H₄³⁺ as an even chain, lowest π state: a lower bound from the local energy, built term by term

An electron moves around these fixed nuclei, with positions (x, y, z) in bohr:
  1: charge 1 at (0, 0, −2.4)
  2: charge 1 at (0, 0, −0.8)
  3: charge 1 at (0, 0, 0.8)
  4: charge 1 at (0, 0, 2.4)
E is the lowest level that is odd in x. In atomic units, without the constant repulsion between the nuclei, H = −∇²/2 + V, where V is the sum over the nuclei of −(charge)/(distance from the nucleus). The lowest such state is χ = x times a positive function, as it has no nodes beyond those that its symmetry forces. Since ∇²χ = 0, ∇²(χf) = χΔf, where Δf = ∇²f + 2∇χ·∇f/χ.
A variational calculation with many Gaussians gives E ≈ −1.1167 (computed). The task is to prove a lower bound without a basis set.

Terms that are alike share a coefficient, and are written as sums:
  Σ is over all the nuclei
  Σ_A is over nuclei 1 and 4
  Σ_B is over nuclei 2 and 3
  Σ_K is over the pairs (1, 2) and (4, 3), 1.6 apart
  Σ_L is over the pair (2, 3), 1.6 apart
Inside a sum, a is the electron's distance from the first nucleus and b from the second. So |∇a| = 1 and Δa = 4/a, and c = ∇a·∇b is the cosine of the angle between the directions to the two nuclei. Also r² = x² + y² + z².

The local energy of φ = χ exp(−S) is
  W = Hφ/φ = V + ΔS/2 − |∇S|²/2.
For any state ψ of this symmetry, integration by parts gives ⟨ψ|H − W|ψ⟩ = ∫|∇ψ − ψ∇φ/φ|²/2 ≥ 0, so E ≥ inf W (Barta's inequality). Here S must be finite inside the region. It may have cusps, but no kink across a surface, which would add a delta function to W. W is concave in the coefficients of S, so optimizing them is a convex problem with one constraint for each configuration, and only a few constraints are active. Adding a multiple of f to S changes W at the rate Δf/2 − ∇S·∇f. It can raise the best bound by at most its coefficient times the sum of these rates, weighted by the active constraints' Lagrange multipliers. Limits are for ε → 0⁺. Where W diverges, the constraint is that its leading coefficient is not negative, and the rates are those of that coefficient. The rates use the printed coefficients. Multipliers and optimized values are only computed. The multipliers add up to 1, apart from those where W diverges, and negligible ones are left out. “Proved” means that W ≥ the bound was verified for all configurations by interval arithmetic on boxes, with 1/r as a coordinate far away, and with each pole bounded through its coefficient. Proved bounds are rounded down, and the gaps and their percentages come from the bounds and E as printed.

Start with S = α Σ_A(a) + β Σ_B(a), a product of orbitals on all the nuclei. W's poles at the nuclei must not be negative, so α ≥ 1/2 and β ≥ 1/2. But far away all the ∇a are parallel, so |∇S|² tends to at least 4, and the best bound is only −2. S needs each cusp only near its own nucleus.

Each new term comes from a scan of simple ones, with additive constants sized from the variational calculation. Every candidate in turn is added, with all the coefficients roughly optimized, and one is picked by how close its bound comes to the computed E, with a penalty for a long formula. The other candidates shown are sampled afterwards, favouring those that gain, but leaving out any that beat it or nearly tie. Pairs of the candidates shown are tried too, though some may be skipped. A pair is kept only if it looks clearly better than those tried that include the term picked and have no tiny coefficient. The search also tries dropping a term that it added earlier, or changing any additive constant in it. These tries are reported only when they are adopted.

Round 1. About 120 candidates are tried for a term γf, including these:
  f = z²/(1 + r²), Δf = 2/(1 + r²) − 18z²/(1 + r²)² + 8r²z²/(1 + r²)³.
  f = Σ_K(a/(0.5 + b)), Δf = Σ_K(4/(a(0.5 + b)) − 4a/(b(0.5 + b)²) − 2c/(0.5 + b)² + 2a/(0.5 + b)³).
  f = 1/(3 + r²), Δf = 8r²/(3 + r²)³ − 10/(3 + r²)².
  f = Σ_K(ab/(0.5 + a + b)), Δf = Σ_K(4a/(b(0.5 + a + b)) + 4b/(a(0.5 + a + b)) + 2c/(0.5 + a + b) − 2a(3 + c)/(0.5 + a + b)² − 2b(3 + c)/(0.5 + a + b)² + 4ab(1 + c)/(0.5 + a + b)³).
  f = ln(0.5 Σ_A(exp(−a)) + Σ_B(exp(−a))).
  f = 1/(1 + r²), Δf = 8r²/(1 + r²)³ − 10/(1 + r²)².
With all the coefficients optimized again:
  f | best γ | bound
  z²/(1 + r²) | no gain (meaning under about 1% of what is left to gain)
  Σ_K(a/(0.5 + b)) | −0.16 | −1.452
  1/(3 + r²) | no gain
  Σ_K(ab/(0.5 + a + b)) | 0.53 | −1.411
  ln(0.5 Σ_A(exp(−a)) + Σ_B(exp(−a))) | −0.51 | −1.129
  1/(1 + r²) | no gain
Keep ln(0.5 Σ_A(exp(−a)) + Σ_B(exp(−a))), so that S = α Σ_A(a) + β Σ_B(a) + γ ln(0.5 Σ_A(exp(−a)) + Σ_B(exp(−a))).
With γ = −0.5, β = 0.17 and α = 0.26, E ≥ −1.13 is proved, which leaves a gap of 0.013 to the computed E.
At the optimum, the active constraints are:
  (1) (1.8, 0, 1.8), 1.9 from nucleus 4: multiplier 0.8
  (2) (1.6, 0, 0), 1.8 from nuclei 2 and 3: multiplier 0.12
  (3) (0, 0, 0), 0.80 from nuclei 2 and 3: multiplier 0.08

Round 2. About 110 candidates are tried for a term δf, including these:
  f = Σ_K(ab/(0.5 + a + b)).
  f = √(3 + r²), Δf = 5/√(3 + r²) − r²/((3 + r²)√(3 + r²)).
  f = Σ_A(ln(10 + a²)), Δf = Σ_A(10/(10 + a²) − 4a²/(10 + a²)²).
  f = Σ_K(ab/(5 + a + b)), Δf = Σ_K(4a/(b(5 + a + b)) + 4b/(a(5 + a + b)) + 2c/(5 + a + b) − 2a(3 + c)/(5 + a + b)² − 2b(3 + c)/(5 + a + b)² + 4ab(1 + c)/(5 + a + b)³).
  f = √(1 + r²), Δf = 5/√(1 + r²) − r²/((1 + r²)√(1 + r²)).
With all the coefficients optimized again:
  f | rates at (1), (2), (3) | weighted sum | best δ | bound
  Σ_K(ab/(0.5 + a + b)) | −0.22, 0.15, 2.6 | 0.05 | 0.079 | −1.1287
  √(3 + r²) | −0.20, 0.27, 1.4 | −0.016 | no gain
  Σ_A(ln(10 + a²)) | −0.037, 0.092, 0.54 | 0.025 | 0.21 | −1.1258
  Σ_K(ab/(5 + a + b)) | −0.13, 0.17, 1.5 | 0.036 | 0.19 | −1.1246
  √(1 + r²) | −0.26, 0.27, 2.5 | 0.024 | 0.14 | −1.1271
Keep Σ_K(ab/(5 + a + b)), so that S = α Σ_A(a) + β Σ_B(a) + γ ln(0.5 Σ_A(exp(−a)) + Σ_B(exp(−a))) + δ Σ_K(ab/(5 + a + b)).
With δ = 0.19, γ = −0.519, β = 0.116 and α = 0.2337, E ≥ −1.1248 is proved, which leaves a gap of 0.0081.
At the optimum, the active constraints are:
  (1) (1.9, 0, 1.6), 2.1 from nuclei 3 and 4: multiplier 0.51
  (2) (1.14, 0, 0), 1.4 from nuclei 2 and 3: multiplier 0.33
  (3) (0, 0, 4.7), 2.3 from nucleus 4: multiplier 0.13
  (4) (0, 0, 1.5), 0.70 from nucleus 3: multiplier 0.03

Round 3. About 100 candidates are tried for a term ηf, including these:
  f = Σ_A(√(3 + a²)), Δf = Σ_A(5/√(3 + a²) − a²/((3 + a²)√(3 + a²))).
  f = Σ_K(ln(10 + (a − b)²)), Δf = Σ_K(8(a − b)/(a(10 + (a − b)²)) − 8(a − b)/(b(10 + (a − b)²)) + 4(1 − c)/(10 + (a − b)²) + 8(a − b)²(c − 1)/(10 + (a − b)²)²).
  f = ln(Σ(1/(1 + a)⁴)), for which, with m for the sum, ∇m = Σ((−4/(1 + a)⁵)∇a), Δm = Σ(20/(1 + a)⁶ − 16/(a(1 + a)⁵)) and Δf = Δm/m − |∇m|²/m².
  f = z²/√(10 + r²), Δf = −9z²/((10 + r²)√(10 + r²)) + 3r²z²/((10 + r²)²√(10 + r²)) + 2/√(10 + r²).
One more from the sample is left out, because its weighted sum of rates is unreliable.
With all the coefficients optimized again:
  f | rates at (1), (2), (3), (4) | weighted sum | best η | bound
  Σ_A(√(3 + a²)) | −0.151, 0.719, −1.42, 1.45 | 0.019 | 0.030 | −1.1244
  Σ_K(ln(10 + (a − b)²)) | 0.050, −0.12, −0.11, 0.32 | −0.019 | −0.061 | −1.1243
  ln(Σ(1/(1 + a)⁴)) | 0.42, −0.23, 0.82, −2.4 | 0.17 | 0.021 | −1.1220
  z²/√(10 + r²) | −0.17, 0.30, −1.8, −0.38 | −0.23 | −0.027 | −1.1219
Keep z²/√(10 + r²), so that S = α Σ_A(a) + β Σ_B(a) + γ ln(0.5 Σ_A(exp(−a)) + Σ_B(exp(−a))) + δ Σ_K(ab/(5 + a + b)) + ηz²/√(10 + r²).
With η = −0.027, δ = 0.11, γ = −0.41, β = 0.171 and α = 0.2651, E ≥ −1.1221 is proved, which leaves a gap of 0.0054.
At the optimum, the active constraints are:
  (1) (2.2, 0, 0), 2.3 from nuclei 2 and 3: multiplier 0.55
  (2) (1.68, 0, 1.76), 1.8 from nucleus 4: multiplier 0.3
  (3) (0.4, 0, 0), 0.89 from nuclei 2 and 3: multiplier 0.06
  (4) (0, 0, 1.3), 0.50 from nucleus 3: multiplier 0.05
  (5) (0, 0, 3.7), 1.3 from nucleus 4: multiplier 0.04

Round 4. About 90 candidates are tried for a term ζf, including these:
  f = Σ_K(1/(a + b)), Δf = Σ_K(−4/(a(a + b)²) − 4/(b(a + b)²) + 4(1 + c)/(a + b)³).
  f = Σ_B(ln(0.5 + a)), Δf = Σ_B(4/(a(0.5 + a)) − 1/(0.5 + a)²).
  f = Σ_K(ab/(0.5 + a + b)).
  f = Σ_L((a − b)⁴), Δf = Σ_L(16(a − b)³/a − 16(a − b)³/b + 24(1 − c)(a − b)²).
With all the coefficients optimized again:
  f | rates at (1), (2), (3), (4), (5) | weighted sum | best ζ | bound
  Σ_K(1/(a + b)) | 0.065, 0.064, −0.29, −2.3, 0.10 | −0.073 | −0.063 | −1.1205
  Σ_B(ln(0.5 + a)) | −0.26, −0.25, 2.4, 2.9, −0.44 | 0.053 | 0.0076 | −1.1218
  Σ_K(ab/(0.5 + a + b)) | −0.204, −0.148, 2.03, 1.25, −0.485 | 0.0083 | no gain
  Σ_L((a − b)⁴) | 0, 0.26, 0, −50, −4.0 | −2.6 | −0.0014 | −1.1199
Keep Σ_L((a − b)⁴), so that S = α Σ_A(a) + β Σ_B(a) + γ ln(0.5 Σ_A(exp(−a)) + Σ_B(exp(−a))) + δ Σ_K(ab/(5 + a + b)) + ηz²/√(10 + r²) + ζ Σ_L((a − b)⁴).
With ζ = −0.0014, η = −0.036, δ = 0.15, γ = −0.371, β = 0.173 and α = 0.2684, E ≥ −1.1201 is proved, which leaves a gap of 0.0034.
At the optimum, the active constraints are:
  (1) (1.72, 0, 1.55), 1.9 from nuclei 3 and 4: multiplier 0.53
  (2) (2.6, 0, 0), 2.7 from nuclei 2 and 3: multiplier 0.32
  (3) (0.7, 0, 1), 0.73 from nucleus 3: multiplier 0.11
  (4) (0.3, 0, 0), 0.85 from nuclei 2 and 3: multiplier 0.04

Round 5. Try other constants in the term z²/√(10 + r²), written as z²/√(k + r²):
  k = 2: −1.1191
  k = 5: −1.1195
  k = 30: −1.1208
  k = 50: −1.1210
Keep k = 2, so that S = α Σ_A(a) + β Σ_B(a) + γ ln(0.5 Σ_A(exp(−a)) + Σ_B(exp(−a))) + δ Σ_K(ab/(5 + a + b)) + ηz²/√(2 + r²) + ζ Σ_L((a − b)⁴).
With ζ = −0.0021, η = −0.028, δ = 0.21, γ = −0.373, β = 0.1627 and α = 0.2516, E ≥ −1.1193 is proved, which leaves a gap of 0.0026.
At the optimum, the active constraints are:
  (1) (2.5, 0, 0), 2.6 from nuclei 2 and 3: multiplier 0.44
  (2) (1.95, 0, 1.44), 2.1 from nucleus 3: multiplier 0.2
  (3) (0.99, 0, 1.22), 1.1 from nucleus 3: multiplier 0.2
  (4) (0.8, 0, 0.5), 0.85 from nucleus 3: multiplier 0.07
  (5) (0, 0, 3.7), 1.3 from nucleus 4: multiplier 0.05
  (6) (0.8, 0, 0), 1.1 from nuclei 2 and 3: multiplier 0.04

Round 6. About 80 candidates are tried for a term κf, including these:
  f = Σ_A(1/(1 + a²)), Δf = Σ_A(8a²/(1 + a²)³ − 10/(1 + a²)²).
  f = Σ_K(ln(3 + (a − b)²)), Δf = Σ_K(8(a − b)/(a(3 + (a − b)²)) − 8(a − b)/(b(3 + (a − b)²)) + 4(1 − c)/(3 + (a − b)²) + 8(a − b)²(c − 1)/(3 + (a − b)²)²).
  f = Σ_L((a − b)²/(a + b)²), Δf = Σ_L(8(a − b)/(a(a + b)²) − 8(a − b)/(b(a + b)²) + 4(1 − c)/(a + b)² − 8(a − b)²/(a(a + b)³) − 8(a − b)²/(b(a + b)³) + 12(1 + c)(a − b)²/(a + b)⁴).
  f = Σ_K(1/(a² + b²)), Δf = Σ_K(−20/(a² + b²)² + 8a²/(a² + b²)³ + 8b²/(a² + b²)³ + 16abc/(a² + b²)³).
One more from the sample is left out, because its weighted sum of rates is unreliable.
With all the coefficients optimized again:
  f | rates at (1), (2), (3), (4), (5), (6) | weighted sum | best κ | bound
  Σ_A(1/(1 + a²)) | 0.053, 0.065, −0.12, −0.030, 0.15, −0.014 | 0.017 | 0.020 | −1.11890
  Σ_K(ln(3 + (a − b)²)) | 0.14, 0.19, 0.29, −0.69, −0.56, −0.77 | 0.051 | 0.018 | −1.11851
  Σ_L((a − b)²/(a + b)²) | 0.013, 0.019, −0.085, 0.019, 0.016, 0.39 | 0.010 | no gain
  Σ_K(1/(a² + b²)) | 0.0506, 0.0743, −0.166, −0.0802, 0.0891, −0.0344 | 0.0014 | no gain
Keep Σ_K(ln(3 + (a − b)²)), so that S = α Σ_A(a) + β Σ_B(a) + γ ln(0.5 Σ_A(exp(−a)) + Σ_B(exp(−a))) + δ Σ_K(ab/(5 + a + b)) + ηz²/√(2 + r²) + ζ Σ_L((a − b)⁴) + κ Σ_K(ln(3 + (a − b)²)).
With κ = 0.02, ζ = −0.00254, η = −0.028, δ = 0.282, γ = −0.394, β = 0.1524 and α = 0.2214, E ≥ −1.11856 is proved, which leaves a gap of 0.0019.

In all, S = 0.2214 Σ_A(a) + 0.1524 Σ_B(a) − 0.394 ln(0.5 Σ_A(exp(−a)) + Σ_B(exp(−a))) + 0.282 Σ_K(ab/(5 + a + b)) − 0.028z²/√(2 + r²) − 0.00254 Σ_L((a − b)⁴) + 0.02 Σ_K(ln(3 + (a − b)²))
gives E ≥ −1.11856. The gap is 0.17% of the binding energy, −E.